Metropolis dynamics of the ferromagnetic Ising chain in a field

Each site of an infinite chain has a spin + or −. A configuration's weight has a factor 9 for each pair of equal neighbours and 4 for each + spin. Each site flips at the rate min(1, new weight/old weight). Bound the generator's gap Δ in equilibrium.

All bounds are rounded outwards (lower ones down, upper ones up), and the certificate's g − Σa is rounded down. The percentage width comes from the printed bounds, as does the percentage after “at least”, which is rounded down.

Minus the generator is H = Σhᵢ, where hᵢ flips site i (the dot), and is a projector times the sum g of its two rates:
context | + → − | − → + | g
+·+ | 1/324 | 1 | 325/324
+·− −·+ | 1/4 | 1 | 5/4
−·− | 1 | 4/81 | 85/81

Path coupling gives Δ ≥ κ if a one-site difference between two copies always heals faster, by κ, than it spreads. It spreads to a neighbour at the difference of that neighbour's two flip rates. The worst contexts, one for each net rate:
context | healing rate | spreading rates at offsets −1,1 | net
++·−− | 5/4 | 20/81, 77/81 | 17/324
++·+− | 325/324 | 20/81, 3/4 | 1/162
−+·−− | 5/4 | 3/4, 77/81 | −73/162
−+·+− | 325/324 | 3/4, 3/4 | −161/324
−−·−− | 85/81 | 77/81, 77/81 | −23/27
So it fails.

On 2 free sites (in parentheses) between fixed ones, the nonzero blocks of H are
+(++,+−,−+,−−)+: [[2,−1,−1,0], [−324,405,0,−81], [−324,0,405,−81], [0,−324,−324,648]]/324, characteristic polynomial x(4x − 5)(648x² − 2110x + 1305), eigenvalues 0, 0.830, 5/4, 2.43
+(++,+−,−+,−−)− (and 1 more with this spectrum): [[82,−81,−1,0], [−324,405,0,−81], [−324,0,648,−324], [0,−324,−16,340]]/324, eigenvalues 0, 0.763, 1.71, 2.08
−(++,+−,−+,−−)−: [[162,−81,−81,0], [−324,648,0,−324], [−324,0,648,−324], [0,−16,−16,32]]/324, characteristic polynomial x(x − 2)(162x² − 421x + 105), eigenvalues 0, 0.279, 2, 2.32

On 3 free sites, the slowest blocks of H are
+(+++,++−,+−+,+−−,−++,−+−,−−+,−−−)− (and 1 more with this spectrum): [[83,−81,−1,0,−1,0,0,0], [−324,406,0,−81,0,−1,0,0], [−324,0,729,−324,0,0,−81,0], [0,−324,−16,421,0,0,0,−81], [−324,0,0,0,486,−81,−81,0], [0,−324,0,0,−324,972,0,−324], [0,0,−324,0,−324,0,972,−324], [0,0,0,−324,0,−16,−16,356]]/324, eigenvalues 0, 0.569, 1.16, 1.33, 1.89, …
−(+++,++−,+−+,+−−,−++,−+−,−−+,−−−)−: [[163,−81,−1,0,−81,0,0,0], [−324,486,0,−81,0,−81,0,0], [−324,0,972,−324,0,0,−324,0], [0,−324,−16,664,0,0,0,−324], [−324,0,0,0,486,−81,−81,0], [0,−324,0,0,−324,972,0,−324], [0,0,−16,0,−324,0,664,−324], [0,0,0,−16,0,−16,−16,48]]/324, eigenvalues 0, 0.138, 1.20, 1.41, 2.19, …

A short certificate, checked exactly, is M = 0.5{h₁,h₂} + 0.05{h₂,h₃} + 0.45{h₃,h₄} + 0.5{h₁,h₃} + 0.5{h₂,h₄} + {h₁,h₄} + ΣᵢΣ_P aᵢ(P) g(P) Pᵢ ≥ 0, where h = Σg(P) P, with one projector P for each context:
context | g | a₁, a₂, a₃, a₄ | g − Σa
+·+ | 325/324 | 0.4, 0, 0, 0.49 | 0.113
+·− | 5/4 | 0.1, 0.35, 0.2, 0.49 | 0.11
−·+ | 5/4 | 0.5, 0.23, 0.3, 0.11 | 0.11
−·− | 85/81 | 0, 0.5, 0.5, −0.07 | 0.119
The anticommutators have total weight 1 at each distance up to 3, as in H², and farther terms commute and have products ≥ 0. So the translates of M add up to at most H² − 0.11H, and Δ ≥ 0.11.

The transfer matrix on +, − is [[36,1], [4,9]]. From x² − 45x + 320 = 0 its top eigenvalue is (45 + √745)/2, with left vector (1, 0.03684) and right (1, 0.1473). Unrounded, these give P(++) = 0.9905, P(+−) = 0.0041, P(−+) = 0.0041, P(−−) = 0.0013.

Upper bounds. A test function Σₓe^(ikx)uₓ gives Δ ≤ f/S, its Dirichlet form over its variance, per site. Below, [w] is 1 where the string w occurs and 0 elsewhere. For u = spin at k = 0, f sums probability × rate × |change|² over one direction of each move that contributes: +(−→+) 0.00405 × 1 × 4; −(−→+)+ 0.00101 × 1 × 4; −(−→+)− 0.000335 × 4/81 × 4. S is the Fourier sum of the covariances at all distances, and both come from unrounded values. The best few distinct bounds from each length of string, with k the best multiple of π/2 or π/3 for each u:
u | mean | covariance at distance 0, 1, … | k | S | f | Δ ≤
spin | 0.989 | 0.0215, 0.00526, 0.00129 | 0 | 0.0354 | 0.0203 | 0.574
[++] | 0.991 | 0.00936, 0.00533, 0.00130 | 0 | 0.0235 | 0.0142 | 0.605
[+−] | 0.00405 | 0.00404, −0.0000164, −4.03×10⁻⁶ | 0 | 0.00399 | 0.00306 | 0.767
[+++] | 0.987 | 0.0133, 0.00929, 0.00528 | 0 | 0.0459 | 0.0293 | 0.639
[++−] | 0.00404 | 0.00402, −0.0000163, −0.0000163 | 0 | 0.00395 | 0.00303 | 0.768
[++++] | 0.982 | 0.0172, 0.0132, 0.00921, 0.00524 | 0 | 0.07590 | 0.05025 | 0.663
Optimizing u on 2, 3, 4, 7, 9 sites (2, 4, 8, 64, 256 parameters, 0.6 s) gives Δ ≤ 0.574, 0.560, 0.553, 0.547, 0.547 at k = 0.

Lower bounds. Let εₘ be the least nonzero level of m consecutive terms with the worst fixed boundary. Terms more than 1 apart commute, so their products are ≥ 0, and ‖h‖ ≤ 5/4. Squaring the block and adding its translates, as Knabe did, then gives Δ ≥ (mεₘ − 5/4)/(m − 1). Gosset and Mozgunov's weights j(m + 1 − j) on the terms give (75/77)(ε₈ − 1/12) at m = 8. More flexibly, a semidefinite program makes Σᵢⱼhᵢhⱼ/(m − |i − j|) − γΣhᵢ/m + Y⊗1 − 1⊗Y ≥ 0 on the block, where Y acts on the excited states of m − 1 terms, within each class of strings that they connect. Over all translates Y cancels and only distant products are missing, so H² ≥ γH and Δ ≥ γ.
m | largest matrix | εₘ ≥ | that boundary | Knabe | Gosset–Mozgunov | unknowns in Y | γ | seconds
2 | 4 | 0.2794 | −…− | none | none | 4 | fails (≈ −0.18) | 0.01
3 | 8 | 0.1384 | −…− | none | none | 24 | 0.0478 | 0.03
4 | 16 | 0.1150 | −…− | none | none | 112 | 0.158 | 0.04
5 | 32 | 0.1241 | −…− | none | none | 480 | 0.232 | 0.2
6 | 64 | 0.1443 | −…− | none | 0.0107 | 1984 | 0.295 | 3
7 | 128 | 0.1688 | −…− | none | 0.0646 | 8064 | 0.355 | 100
8 | 256 | 0.1951 | −…− | 0.0444 | 0.108 | – | not run | 0.1

What mattered at m = 6. Each version of that inequality is limited by a worst block state (uncertified), whose products at distance 0, 1, … add up to about the best γ, in units of its energy. With Y = 0 it has 5, 18, 27, 27, 18, 5% of its energy on successive terms, whereas Y forces equal shares.
version | % of its energy in the leading contexts | products by distance | γ
Y = 0 | −·−: 41, +·−: 29, −·+: 29, +·+: 1 | 1.1652, −1.3466, 0.1323, 0.0390, 0.0122, 0.0022 | 0.00420
no products beyond distance 1 | −·−: 49, +·−: 25, −·+: 25, +·+: 1 | 1.149, −1.316 | none
full | −·−: 51, +·−: 24, −·+: 24, +·+: 1 | 1.145, −1.251, 0.199, 0.094, 0.068, 0.041 | 0.295

So 0.355 ≤ Δ ≤ 0.547, a width of 35% of the upper bound. The level ε₈ ≤ 0.1952, with 5, 12, 16, 17, 17, 16, 12, 5% of its energy on successive terms, lies at least 45% below Δ: the ends put it inside the bulk gap.